The total spin of the ground state of a Heisenberg magnet on an open chain of seven sites

Site i has spin sᵢ and spin vector Sᵢ (ħ = 1). How large can the total spin of a ground state be, and how much does a larger spin cost?
  (a) H = 2S₁·S₂ + S₂·S₃ + S₃·S₄ + S₄·S₅ + S₅·S₆ + 2S₆·S₇, with all spins 1/2
  (b) H = 3S₁·S₂ + 3S₂·S₃ + S₃·S₄ + S₄·S₅ + 3S₅·S₆ + 3S₆·S₇, with all spins 1/2

Bounds are rounded outwards (lower ones down, upper ones up). Percentages come from the rounded numbers as printed.

(a) First take a + 2b − 2c − d, where a = (1,2)(3,4)(5,6), b = (1,2)(4,5)(6,7), c = (1,2)(3,4)(6,7), d = (2,3)(4,5)(6,7) are products of singlets (↑↓ − ↓↑)/√2, with the free spin up. Between two of them, Sᵢ·Sⱼ is −3/4 or 3/4 times the overlap if their bonds link i to j in an odd or even number of steps, and otherwise 0. So
  ⟨a|H|a⟩ = (3/4)(−2 − 1 − 1) = −3
  ⟨a|b⟩ = 1/4, ⟨a|H|b⟩ = (3/16)(−2 − 1 − 1 − 1 − 2) = −21/16
  ⟨a|c⟩ = −1/2, ⟨a|H|c⟩ = (−3/8)(−2 − 1 − 1 − 2) = 9/4
  ⟨a|d⟩ = −1/8, ⟨a|H|d⟩ = (−3/32)(−2 − 1 − 1 − 1 − 1 − 2) = 3/4
  ⟨b|H|b⟩ = (3/4)(−2 − 1 − 2) = −15/4
  ⟨b|c⟩ = −1/2, ⟨b|H|c⟩ = (−3/8)(−2 − 1 − 1 − 2) = 9/4
  ⟨b|d⟩ = −1/2, ⟨b|H|d⟩ = (−3/8)(−2 − 1 − 1 − 2) = 9/4
  ⟨c|H|c⟩ = (3/4)(−2 − 1 − 2) = −15/4
  ⟨c|d⟩ = 1/4, ⟨c|H|d⟩ = (3/16)(−2 − 1 − 1 − 1 − 2) = −21/16
  ⟨d|H|d⟩ = (3/4)(−1 − 1 − 2) = −3
and ⟨H⟩ = [−3 + 4·(−21/16) − 4·(9/4) − 2·(3/4) + 4·(−15/4) − 8·(9/4) − 4·(9/4) + 4·(−15/4) + 4·(−21/16) − 3]/[1 + 4·(1/4) − 4·(−1/2) − 2·(−1/8) + 4 − 8·(−1/2) − 4·(−1/2) + 4 + 4·(1/4) + 1] = −112/27 ≤ −4.1481.

If the spins of two groups of sites add up to p ≥ q, the scalar product of their spin vectors is at least −q(p + 1). Two groups of sites whose spins add up to p and q have, at total spin S, a scalar product of at least [S(S+1) − p(p+1) − q(q+1)]/2. When a block's field μ equals one of its allowed values of S, S(S+1)/2 − μS is least there. A multiplet of spin 3/2 or more has a member with Σᵢ Sᵢᶻ ≥ 3/2. On it, write H as the sum of the left sides in
  S₁·S₂ − (S₁ + S₂)ᶻ ≥ (2 − 2·(3/4))/2 − 1 = −3/4
  S₃·S₄ − (S₃ + S₄)ᶻ ≥ −3/4
  S₄·S₅ − (S₄ + S₅)ᶻ ≥ −3/4
  S₆·S₇ − (S₆ + S₇)ᶻ ≥ −3/4
  (1/3)S₂·(S₁ + S₃) ≥ −(1/3)·(1/2)·2 = −1/3
  (2/3)[S₂·(S₁ + S₃) − (3/2)(S₁ + S₂ + S₃)ᶻ] ≥ (2/3)[(15/4 − 3/4 − 2)/2 − 9/4] = −7/6
  (1/3)S₆·(S₅ + S₇) ≥ −1/3
  (2/3)[S₆·(S₅ + S₇) − (3/2)(S₅ + S₆ + S₇)ᶻ] ≥ −7/6
  2Σᵢ Sᵢᶻ ≥ 3
The shared terms add up: 1 + 1/3 + 2/3 = 2 for S₁·S₂, S₆·S₇; −1 − (2/3)·(3/2) + 2 = 0 for S₁ᶻ, S₂ᶻ, S₃ᶻ, S₅ᶻ, S₆ᶻ, S₇ᶻ; −1 − 1 + 2 = 0 for S₄ᶻ; 1/3 + 2/3 = 1 for S₂·S₃, S₅·S₆. So its energy is at least −3.

Every ground state therefore has spin 1/2, and reaching spin 3/2 costs at least −3 + 112/27 = 31/27 ≥ 1.1481. Numerically (uncertified) the two energies are −4.178 and −2.823, so that is 85% of the true cost.

(b) First take 3a − 3b − 2c + 2d, where a = (1,2)(4,5)(6,7), b = (2,3)(4,5)(6,7), c = (1,2)(4,7)(5,6), d = (2,3)(4,7)(5,6). So
  ⟨a|H|a⟩ = (3/4)(−3 − 1 − 3) = −21/4
  ⟨a|b⟩ = −1/2, ⟨a|H|b⟩ = (−3/8)(−3 − 3 − 1 − 3) = 15/4
  ⟨a|c⟩ = −1/2, ⟨a|H|c⟩ = (−3/8)(−3 − 1 − 3 − 3) = 15/4
  ⟨a|d⟩ = 1/4, ⟨a|H|d⟩ = (3/16)(−3 − 3 − 1 − 3 − 3) = −39/16
  ⟨b|H|b⟩ = (3/4)(−3 − 1 − 3) = −21/4
  ⟨b|c⟩ = 1/4, ⟨b|H|c⟩ = (3/16)(−3 − 3 − 1 − 3 − 3) = −39/16
  ⟨b|d⟩ = −1/2, ⟨b|H|d⟩ = (−3/8)(−3 − 1 − 3 − 3) = 15/4
  ⟨c|H|c⟩ = (3/4)(−3 − 3) = −9/2
  ⟨c|d⟩ = −1/2, ⟨c|H|d⟩ = (−3/8)(−3 − 3 − 3) = 27/8
  ⟨d|H|d⟩ = (3/4)(−3 − 3) = −9/2
and ⟨H⟩ = [9·(−21/4) − 18·(15/4) − 12·(15/4) + 12·(−39/16) + 9·(−21/4) + 12·(−39/16) − 12·(15/4) + 4·(−9/2) − 8·(27/8) + 4·(−9/2)]/[9 − 18·(−1/2) − 12·(−1/2) + 12·(1/4) + 9 + 12·(1/4) − 12·(−1/2) + 4 − 8·(−1/2) + 4] = −249/38 ≤ −6.5526.

A multiplet of spin 3/2 or more has a member with Σᵢ Sᵢᶻ ≥ 3/2. On it, write H as the sum of the left sides in
  (1/2)[S₁·S₂ − (S₁ + S₂)ᶻ] ≥ (1/2)[(2 − 2·(3/4))/2 − 1] = −3/8
  (1/2)[S₃·S₄ − (S₃ + S₄)ᶻ] ≥ −3/8
  (1/2)[S₄·S₅ − (S₄ + S₅)ᶻ] ≥ −3/8
  (1/2)[S₆·S₇ − (S₆ + S₇)ᶻ] ≥ −3/8
  (13/6)S₂·(S₁ + S₃) ≥ −(13/6)·(1/2)·2 = −13/6
  (1/3)[S₂·(S₁ + S₃) − (3/2)(S₁ + S₂ + S₃)ᶻ] ≥ (1/3)[(15/4 − 3/4 − 2)/2 − 9/4] = −7/12
  (1/2)S₃·(S₂ + S₄) ≥ −(1/2)·(1/2)·2 = −1/2
  (1/2)S₅·(S₄ + S₆) ≥ −1/2
  (13/6)S₆·(S₅ + S₇) ≥ −13/6
  (1/3)[S₆·(S₅ + S₇) − (3/2)(S₅ + S₆ + S₇)ᶻ] ≥ −7/12
  Σᵢ Sᵢᶻ ≥ 3/2
Here 1/2 + 13/6 + 1/3 = 3 for S₁·S₂, S₆·S₇, S₅·S₆; −1/2 − (1/3)·(3/2) + 1 = 0 for S₁ᶻ, S₂ᶻ, S₃ᶻ, S₅ᶻ, S₆ᶻ, S₇ᶻ; 1/2 + 1/2 = 1 for S₃·S₄, S₄·S₅; −1/2 − 1/2 + 1 = 0 for S₄ᶻ; 13/6 + 1/3 + 1/2 = 3 for S₂·S₃. So its energy is at least −13/2 = −6.5.

Every ground state therefore has spin 1/2, and reaching spin 3/2 costs at least −13/2 + 249/38 = 1/19 ≥ 0.0526. Numerically the two energies are −6.749 and −5.717, so that is 5.1% of the true cost.